The order of the levels of a Coulomb potential with an exponential core

In the continuum in three dimensions, H = −½∇² + V(r) in atomic units, with V(r) = −1/r + 10e^(−2r). A level's label starts with its number of radial nodes plus ℓ + 1. In what order do the lowest levels come, and how short a proof does each step have?

Bounds are rounded outwards (lower ones down, upper ones up), and each staircase's heights away from the curve that it bounds, sometimes with an extra margin. Gaps between levels come from the printed numbers.

At a fixed energy ε, w = √r times the radial function obeys w″ = Qw in the variable ln r, with Q = (ℓ + ½)² + 2r²(V − ε). By Sturm's theorem its zeros count the sector's levels below ε, and raising Q can only remove zeros. So a staircase above Q can prove that one level is below ε, and a staircase below Q that the next is above. The table lists consecutive levels from a validated integration, with the running number of states, not counting spin. It then gives the gap to the next level, between the middles of their intervals and relative to the lower one's binding energy, a separating ε, and the fewest steps found for the two staircases, with at most 60 each and round radii.

level | E between | states | gap | ε | steps
1s | −0.1711 and −0.1710 | 1 | 38% | −0.13 | 6 + 4
2p | −0.1062 and −0.1061 | 4 | 36% | −0.09 | 9 + 6
2s | −0.06841 and −0.06840 | 5 | 20% | −0.059 | 13 + 10
3d | −0.05507 and −0.05506 | 10 | 10% | −0.052 | 17 + 28
3p | −0.04932 and −0.04931 | 13 | 26% | −0.043 | 13 + 13
3s | −0.03649 and −0.03648 | 14 | 14% | −0.033 | 22 + 9
4f | −0.031246 and −0.031245 | 21 | 0.86% | – | none found
4d | −0.030977 and −0.030976 | 26 | 8.0% | −0.0297 | 37 + 51
4p | −0.02850 and −0.02849 | 29 | – | – | –

Two of these pairs of staircases are written out below. On a step of height ±k², let a be k times its length in ln r. Then y = w′/w becomes k(y + k tanh a)/(k + y tanh a) for +k², and k(y − k tan a)/(k + y tan a) for −k². A finite first step starts w at y = k, and the last step adds a zero if it's entered with y < −k. A wall is an infinitely high step, which starts w at zero or ends the count. Each row gives the radius where a step ends, its height (proved in interval arithmetic), a, the new y and the zeros so far. The proof itself uses unrounded a and y.

For 2s < −0.059, Q = 0.25 − 2r + 0.118r² + 20r²e^(−2r), and a staircase above Q must give at least two zeros:
r | height | a | y | zeros
1.5 | 1.33 | – | 1.153 | 0
1.95 | −0.24 | 0.1285 | 0.8357 | 0
2.4 | −1.66 | 0.2675 | 0.4097 | 0
2.9 | −2.92 | 0.3234 | −0.1509 | 0
3.5 | −4.04 | 0.3780 | −0.9781 | 0
6.5 | −5.08 | 1.395 | 9.460 | 1
10.5 | −7.74 | 1.334 | −0.1377 | 1
12.5 | −6.31 | 0.4380 | −1.349 | 1
14.5 | −3.94 | 0.2946 | −2.458 | 1
17 | 0.36 | 0.09544 | −3.934 | 1
20.5 | 8.84 | 0.5566 | −7.338 | 1
29.5 | 43.94 | 2.413 | 9.117 | 2
∞ | wall | – | – | 2

For 3d > −0.059, Q = 6.25 − 2r + 0.118r² + 20r²e^(−2r), and a staircase below Q must give no zeros:
r | height | a | y | zeros
2.55 | 2.7 | – | 1.643 | 0
3.5 | 0.91 | 0.3021 | 1.278 | 0
4.4 | −0.21 | 0.1049 | 0.9505 | 0
5.4 | −1.1 | 0.2148 | 0.6025 | 0
6.4 | −1.72 | 0.2228 | 0.2766 | 0
11.5 | −2.23 | 0.8752 | −1.238 | 0
14 | −1.15 | 0.2109 | −1.949 | 0
17 | 1.37 | 0.2273 | −2.687 | 0
22.5 | 6.35 | 0.7063 | −3.283 | 0
∞ | 20.98 | – | k ≈ 4.580 | 0

For 3p < −0.043, Q = 2.25 − 2r + 0.086r² + 20r²e^(−2r), and a staircase above Q must give at least two zeros:
r | height | a | y | zeros
1.8 | 3.32 | – | 1.822 | 0
2.35 | 0.7 | 0.2231 | 1.357 | 0
2.9 | −0.97 | 0.2071 | 0.8919 | 0
3.5 | −2.31 | 0.2858 | 0.3798 | 0
4.2 | −3.47 | 0.3396 | −0.2597 | 0
5.1 | −4.55 | 0.4141 | −1.265 | 0
8.9 | −5.69 | 1.328 | 9.540 | 1
14.5 | −8.66 | 1.436 | −0.4893 | 1
17.5 | −6.41 | 0.4761 | −1.994 | 1
20.5 | −2.6 | 0.2551 | −3.563 | 1
25 | 6.01 | 0.4865 | −7.144 | 1
36 | 41.71 | 2.355 | 9.269 | 2
∞ | wall | – | – | 2

For 3s > −0.043, Q = 0.25 − 2r + 0.086r² + 20r²e^(−2r), and a staircase below Q must give at most two zeros:
r | height | a | y | zeros
0.33 | 0.1 | – | 0.3162 | 0
1.15 | 0.7 | 1.045 | 0.7481 | 0
1.55 | −0.5 | 0.2111 | 0.4863 | 0
1.85 | −1.5 | 0.2167 | 0.1993 | 0
2.25 | −2.7 | 0.3216 | −0.3347 | 0
2.75 | −4 | 0.4013 | −1.274 | 0
3.5 | −5.5 | 0.5656 | −4.216 | 0
7.3 | −9.8 | 2.301 | −0.2882 | 1
17 | −11.4 | 2.854 | 0.6924 | 2
20.5 | −8.9 | 0.5585 | −1.023 | 2
24 | −4.7 | 0.3417 | −2.157 | 2
29 | 1.7 | 0.2467 | −3.069 | 2
∞ | 14.5 | – | k ≈ 3.808 | 2